A sum of squares for the XYZ model on an infinite chain with third-neighbour bonds

Each site has a spin ½ with Pauli matrices X, Y, Z, and a string is a product of these. H is the sum of h over all shifts of the site numbers. Enclose the ground-state energy per site, e₀, for
  h = X₁X₂ + X₁X₄ − 3Y₁Y₂ − Y₁Y₄ + 2Z₁Z₂ + 4Z₁Z₄

Bounds are rounded outwards (lower ones down, upper ones up). Unless stated otherwise, percentages come from the rounded numbers as printed.

Giving each term its own lowest eigenvalue, e₀ ≥ −12. The aim is to write the energy as a constant plus squares A†A, whose means cannot be negative. H is unchanged by shifts. Average the ground state over them, and write ≃ between operators that then have equal means. In A†A, two strings with real coefficients leave a cross term only if they commute, and a relative factor i reverses that. Take
  A₁ = 10 + 4Z₁Z₄ + 4X₃X₄ − 4Y₃Y₄ + 5Z₃Z₄ − Y₄Y₅
    A₁² = 174 + 80Z₁Z₄ + 120X₃X₄ − 120Y₃Y₄ + 132Z₃Z₄ − 20Y₄Y₅ + 40Z₁Z₃ + 8Y₃Y₅ ≃ 174 + 80Z₁Z₄ + 120X₁X₂ − 140Y₁Y₂ + 132Z₁Z₂ + 40Z₁Z₃ + 8Y₁Y₃
  A₂ = 3Y₁ − 8Y₂ + 2Y₄ − 3Y₅ − 6iX₂Z₃ − 4iZ₂X₅ − 2iX₂Z₅
    A₂†A₂ = 142 − 48Y₁Y₂ + 12Y₁Y₄ − 18Y₁Y₅ − 32Y₂Y₄ + 64Y₂Y₅ + 96Z₂Z₃ − 76X₂X₅ + 56Z₂Z₅ − 12Y₄Y₅ + 24Z₃Z₅ ≃ 142 − 60Y₁Y₂ + 76Y₁Y₄ − 18Y₁Y₅ − 32Y₁Y₃ + 96Z₁Z₂ − 76X₁X₄ + 56Z₁Z₄ + 24Z₁Z₃
  A₃ = 5Z₂ − Z₄ + 4Z₅ + iY₁X₂ + iX₂Y₃ + 2iY₂X₅ + 2iX₂Y₅
    A₃†A₃ = 52 − 10Z₂Z₄ + 48Z₂Z₅ − 10Y₁Y₂ − 10Y₂Y₃ + 36X₂X₅ − 36Y₂Y₅ − 8Z₄Z₅ + 2Y₁Y₃ + 4Y₁Y₅ + 4Y₃Y₅ ≃ 52 − 10Z₁Z₃ + 48Z₁Z₄ − 20Y₁Y₂ + 36X₁X₄ − 36Y₁Y₄ − 8Z₁Z₂ + 6Y₁Y₃ + 4Y₁Y₅
Let W = 2A₁² + 3A₂†A₂ + 13A₃†A₃, and compare it with the energy term by term:
operator | coefficient in W | in 240h
X₁X₂ | 2·120 = 240 | 240
X₁X₄ | 3·(−76) + 13·36 = 240 | 240
Y₁Y₂ | 2·(−140) + 3·(−60) + 13·(−20) = −720 | −720
Y₁Y₄ | 3·76 + 13·(−36) = −240 | −240
Z₁Z₂ | 2·132 + 3·96 + 13·(−8) = 448 | 480
Z₁Z₄ | 2·80 + 3·56 + 13·48 = 952 | 960
Z₁Z₃ | 2·40 + 3·24 + 13·(−10) = 22 | 0
Y₁Y₃ | 2·8 + 3·(−32) + 13·6 = −2 | 0
Y₁Y₅ | 3·(−18) + 13·4 = −2 | 0
1 | 2·174 + 3·142 + 13·52 = 1450 | 0
So 240h ≃ W − 1450 + 32Z₁Z₂ + 8Z₁Z₄ − 22Z₁Z₃ + 2Y₁Y₃ + 2Y₁Y₅. As ⟨W⟩ ≥ 0 and no string's mean exceeds 1 in size, e₀ ≥ (−1450 − 32 − 8 − 22 − 2 − 2)/240 = −379/60 ≥ −6.3167.

For an upper bound, take the state (unnormalized, with Z = 1 on ↑), repeated every two sites:
  |↑↓⟩ on sites 2 and 5, with ⟨X₂⟩ = ⟨Y₂⟩ = ⟨X₅⟩ = ⟨Y₅⟩ = ⟨X₂X₅⟩ = ⟨Y₂Y₅⟩ = 0, ⟨Z₂⟩ = 1, ⟨Z₅⟩ = ⟨Z₂Z₅⟩ = −1
A term's mean is the product of its parts' means in the blocks. The terms of h and of its shift by 1 give e₀ ≤ [2·(−1) + 4·(−1) + 2·(−1) + 4·(−1)]/2 = −6.

Hence −6.3167 ≤ e₀ ≤ −6, a gap of 5.3% of the trial energy's depth below the spectrum's mean (at 0). A ring of 12 sites gives −6.111 (uncertified). Of the unrounded lower bound's slack in that ring, in shares rounded to add up, the squares in turn hold 9%, 52%, 28%, and the leftover terms 11%.